Proving Temple's hypothesis for ¹Σ⁺, ³Σ⁺ and ³Π in CHeH⁷⁺ (line with spacings R and 2R, R = 0.8 bohr)

Two electrons move in the continuum around fixed nuclei: He, H and C lie on a line in that order, with spacings R and 2R, where R = 0.8. In atomic units Ĥ = h₁ + h₂ + 1/r₁₂, with h = −∇²/2 − 2/r_He − 1/r_H − 6/r_C. Energies omit the nuclear repulsion, 2/0.8 + 6/1.6 + 12/2.4 = 11.25. The point group is C∞v, of whose rotations about the z axis only multiples of 45° are used to sort the states. In each of the sectors ¹Σ⁺ (totally symmetric), ³Σ⁺ and ³Π (transforming like x), the levels are E₀ ≤ E₁ ≤ …, with each multiplet counted once. How much repulsion must a bound on E₁ keep for Temple's inequality to bound E₀?

Bounds are rounded outwards (lower ones and ρ down, upper ones up). Gaps and widths come from the printed numbers, and the gaps are rounded up.

For a normalized ψ of K symmetrized correlated Gaussians, λ = ⟨Ĥ⟩ is an upper bound and r = (Ĥ − λ)ψ is the residual. If λ < ρ ≤ E₁, then (Ĥ − E₀)(Ĥ − ρ) ≥ 0, which gives Temple's E₀ ≥ λ − ‖r‖²/(ρ − λ). Even with half its kinetic energy, h is certified to stay above −42. So with T the electrons' kinetic energy and any s > 0, Ĥ + c ≥ (T + s)/2 for c = 84 + s/2. Dividing the product by Ĥ + c discounts the residual's short wavelengths, and gives the weighted bound E₀ ≥ λ − μ(ρ + c)/(ρ − λ) for a certified μ ≥ 2⟨r|(T + s)⁻¹|r⟩. Both norms are rounded up far enough to cover the rounding of λ.

The states of h below −2.6 are counted by the eigenvalues above 1 of its Birman–Schwinger kernel. Expanding that in 1518 Sturmians, with a bound on the rest, shows that eigenvalue number 19 is at most 0.947, so there are only 18: 8×σ + 4×π + δ. Gaussian orbitals |i⟩ approximate those, and 3×π + 7×σ + δ more, marked °, allow for correlation. Bounds on their residuals prove h ≥ Σ eᵢ|i⟩⟨i| − 2.6(1 − P), where P projects on all 33. These are the main ones used below, with their radius about the centre of charge, their mean inverse distance from each kind of centre (which shows where they sit) and their e:

orbital | √⟨r²⟩ | ⟨1/r_He⟩ | ⟨1/r_H⟩ | ⟨1/r_C⟩ | e
1σ | 0.765 | 0.42 | 0.63 | 6.00 | −19.463
2σ | 0.986 | 0.85 | 1.27 | 1.14 | −6.654
1π | 1.10 | 0.42 | 0.61 | 1.50 | −5.921
3σ | 1.48 | 1.69 | 1.25 | 0.83 | −5.711
4σ | 1.5 | 0.35 | 0.48 | 1.54 | −5.660
2π | 1.6 | 0.67 | 0.83 | 0.67 | −3.811
5σ | 1.6 | 1.17 | 1.18 | 0.77 | −3.749
6σ | 1.9 | 0.53 | 0.61 | 0.68 | −3.334
3π | 2.2 | 0.33 | 0.42 | 0.71 | −3.019
4π | 2.1 | 0.67 | 0.63 | 0.57 | −2.747
5π° | 1.8 | 0.37 | 0.50 | 1.15 | −1.499
9σ° | 1.8 | 1.14 | 1.11 | 0.92 | −1.470
10σ° | 1.6 | 0.74 | 1.86 | 0.98 | −1.293
6π° | 1.2 | 0.43 | 0.63 | 1.74 | −0.240
7π° | 0.90 | 0.41 | 0.62 | 4.18 | 8.486

Without repulsion a configuration has its bare energy, the sum of its e. A state with an electron outside P is only known to lie above −19.463 − 2.6 = −22.063, a ceiling on every bound from these orbitals. Bazley's projection restores part of the repulsion: by Cauchy–Schwarz, 1/r₁₂ is at least the operator that is (Q r₁₂ Q)⁻¹ on a set Q of configurations and 0 elsewhere, so that replacement lowers every level. A bound is set either by an eigenvalue of the matrix inside Q or by something left outside. Q starts from the lowest two configurations. Each later step adds the lowest one outside if that holds the bound down, and otherwise the one that gains most at that step. The first few give a certificate: with their bare energies D on a diagonal and a rounded matrix M ≥ Q r₁₂ Q, completing squares in D + M⁻¹ − x leaves as many negative ones as there are eigenvalues below x. That is done with the exact M⁻¹ and shown rounded, without terms under 0.0005, and rounding M and x can leave it a little below the table's row for the same configurations. The conclusions use each table's last row, and not these short certificates. Each table also shows how far below λ the two bounds on E₀ fall with that ρ, rounded up.

¹Σ⁺ has 15·16/2 (σ⊗σ) + 7·8/2 (π⊗π) + 2·3/2 (δ⊗δ) = 151 configurations. With K = 128 (16 s), λ = −35.3254724, ‖r‖² = 5.66, s = 20, c = 94 and μ = 1.52×10⁻⁶.

added to Q | its bare energy | ρ set by | ρ | ρ − λ | Temple gap | weighted gap
nothing |  | 1σ 2σ | −26.117 | 9.2084724 | 0.615 | 0.0000113
(1σ)² | −19.463 − 19.463 = −38.926 | 1σ 2σ | −26.117 | 9.2084724 | 0.615 | 0.0000113
1σ 2σ | −19.463 − 6.654 = −26.117 | Q's matrix | −25.316 | 10.0094724 | 0.566 | 0.0000105
1σ 3σ | −19.463 − 5.711 = −25.174 | Q's matrix | −25.296 | 10.0294724 | 0.565 | 0.0000105
1σ 6σ | −19.463 − 3.334 = −22.797 | Q's matrix | −25.287 | 10.0384724 | 0.564 | 0.0000105
1σ 10σ° | −19.463 − 1.293 = −20.756 | Q's matrix | −25.282 | 10.0434724 | 0.564 | 0.0000104
1σ 9σ° | −19.463 − 1.470 = −20.933 | Q's matrix | −25.276 | 10.0494724 | 0.564 | 0.0000104
all 151 |  | Q's matrix | −25.247 | 10.0784724 | 0.562 | 0.0000104

Dropping the repulsion already gives ρ > λ. For the first three, with x = −25.297:

rows of M | rows of M⁻¹, to four decimals | diagonal of D + M⁻¹ − x
0.365  −0.056  −0.037 | 2.7760  0.1679  0.1040 | −10.8530
−0.056  1.259  −0.538 | 0.1679  0.9167  0.2691 | 0.0967
−0.037  −0.538  1.856 | 0.1040  0.2691  0.6189 | 0.7419

The quadratic form is about −10.853(v₁ − 0.015v₂ − 0.010v₃)² + 0.743(v₃ + 0.364v₂)² + 0.0007v₂². Outside Q nothing is below 1σ 4σ at −25.123, so E₁ ≥ −25.297, against the table's −25.296.

³Σ⁺ has 15·14/2 (σ⊗σ) + 7·6/2 (π⊗π) + 2·1/2 (δ⊗δ) = 127 configurations. With K = 256 (50 s), λ = −25.27242, ‖r‖² = 5.73, s = 20, c = 94 and μ = 1.43×10⁻⁵.

added to Q | its bare energy | ρ set by | ρ | ρ − λ | Temple gap | weighted gap
nothing |  | 1σ 3σ | −25.174 | 0.09842 | 58.3 | 0.01001
1σ 2σ | −19.463 − 6.654 = −26.117 | 1σ 3σ | −25.174 | 0.09842 | 58.3 | 0.01001
1σ 3σ | −19.463 − 5.711 = −25.174 | 1σ 4σ | −25.123 | 0.14942 | 38.4 | 0.00660
1σ 4σ | −19.463 − 5.660 = −25.123 | Q's matrix | −24.497 | 0.77542 | 7.39 | 0.00129
1σ 5σ | −19.463 − 3.749 = −23.212 | Q's matrix | −24.456 | 0.81642 | 7.02 | 0.00122
1σ 6σ | −19.463 − 3.334 = −22.797 | Q's matrix | −24.445 | 0.82742 | 6.93 | 0.00121
1σ 9σ° | −19.463 − 1.470 = −20.933 | Q's matrix | −24.432 | 0.84042 | 6.82 | 0.00119
all 127 |  | Q's matrix | −24.380 | 0.89242 | 6.43 | 0.00112

Dropping the repulsion already gives ρ > λ. For the first three, with x = −24.497:

rows of M | rows of M⁻¹, to four decimals | diagonal of D + M⁻¹ − x
1.279  −0.522  −0.030 | 0.8846  0.2490  0.0483 | −0.7354
−0.522  1.870  −0.081 | 0.2490  0.6068  0.0585 | −0.0702
−0.030  −0.081  0.968 | 0.0483  0.0585  1.0394 | 0.4134

The quadratic form is about −0.735(v₁ − 0.339v₂ − 0.066v₃)² + 0.417(v₃ + 0.180v₂)² + 0.0007v₂². Outside Q nothing is below 1σ 5σ at −23.212, so E₁ ≥ −24.497.

³Π has 15·7 (σ⊗π) + 7·2 (π⊗δ) = 119 configurations. With K = 256 (80 s), λ = −24.097309, ‖r‖² = 7.01, s = 20, c = 94 and μ = 1.55×10⁻⁵. This ψ also reaches ³Φ, which Bazley's bound puts above −22.063.

added to Q | its bare energy | ρ set by | ρ | ρ − λ | Temple gap | weighted gap
nothing |  | 1σ 2π | −23.274 | 0.823309 | 8.52 | 0.001332
1σ 1π | −19.463 − 5.921 = −25.384 | 1σ 2π | −23.274 | 0.823309 | 8.52 | 0.001332
1σ 2π | −19.463 − 3.811 = −23.274 | Q's matrix | −22.714 | 1.383309 | 5.07 | 0.000799
1σ 4π | −19.463 − 2.747 = −22.210 | Q's matrix | −22.697 | 1.400309 | 5.01 | 0.000790
1σ 5π° | −19.463 − 1.499 = −20.962 | Q's matrix | −22.683 | 1.414309 | 4.96 | 0.000782
1σ 6π° | −19.463 − 0.240 = −19.703 | Q's matrix | −22.674 | 1.423309 | 4.93 | 0.000777
1σ 7π° | −19.463 + 8.486 = −10.977 | Q's matrix | −22.671 | 1.426309 | 4.92 | 0.000776
all 119 |  | Q's matrix | −22.662 | 1.435309 | 4.89 | 0.000771

Dropping the repulsion already gives ρ > λ. For the first three, with x = −22.698:

rows of M | rows of M⁻¹, to four decimals | diagonal of D + M⁻¹ − x
0.895  −0.177  −0.079 | 1.1478  0.1257  0.0643 | −1.5382
−0.177  1.846  −0.448 | 0.1257  0.5825  0.1186 | 0.0065
−0.079  −0.448  2.285 | 0.0643  0.1186  0.4631 | 0.9511

The quadratic form is about −1.538(v₁ − 0.082v₂ − 0.042v₃)² + 0.954(v₃ + 0.130v₂)² + 0.0007v₂². Outside Q nothing is below 1σ 3π at −22.482, so E₁ ≥ −22.698, against the table's −22.697.

Below, E₀ is enclosed by λ and the smallest gap. Separate Ritz calculations bound E₁ from above. The width of E₀'s enclosure is given relative to the ionization energy (the ion's ground energy, from a separate trial function, less this level's upper bound: −19.459 + 35.325 = 15.866 for ¹Σ⁺, −19.459 + 25.272 = 5.813 for ³Σ⁺, −19.459 + 24.097 = 4.638 for ³Π).

sector | leading configurations of E₀ → E₁ (uncertified) | E₀ | width | E₁ | E₁ − E₀
¹Σ⁺ | (1σ)² (99%) → 1σ 2σ (80%) | [−35.3254828, −35.3254724] | 0.000066% | [−25.247, −25.233] | [10.078, 10.093]
³Σ⁺ | 1σ 2σ (86%) → 1σ 3σ (80%) | [−25.27354, −25.27242] | 0.019% | [−24.38, −24.367] | [0.892, 0.907]
³Π | 1σ 1π (97%) → 1σ 2π (95%) | [−24.098080, −24.097309] | 0.017% | [−22.662, −22.636] | [1.435, 1.463]

The second Ritz value of ψ's Gaussians, −24.697 in ¹Σ⁺, is above E₁ and would be a false ρ. The lowest triplet is ³Σ⁺, as the same methods give ³Π ≥ −24.098080, ³Δ ≥ −22.072 and at least −22.063 in every other sector.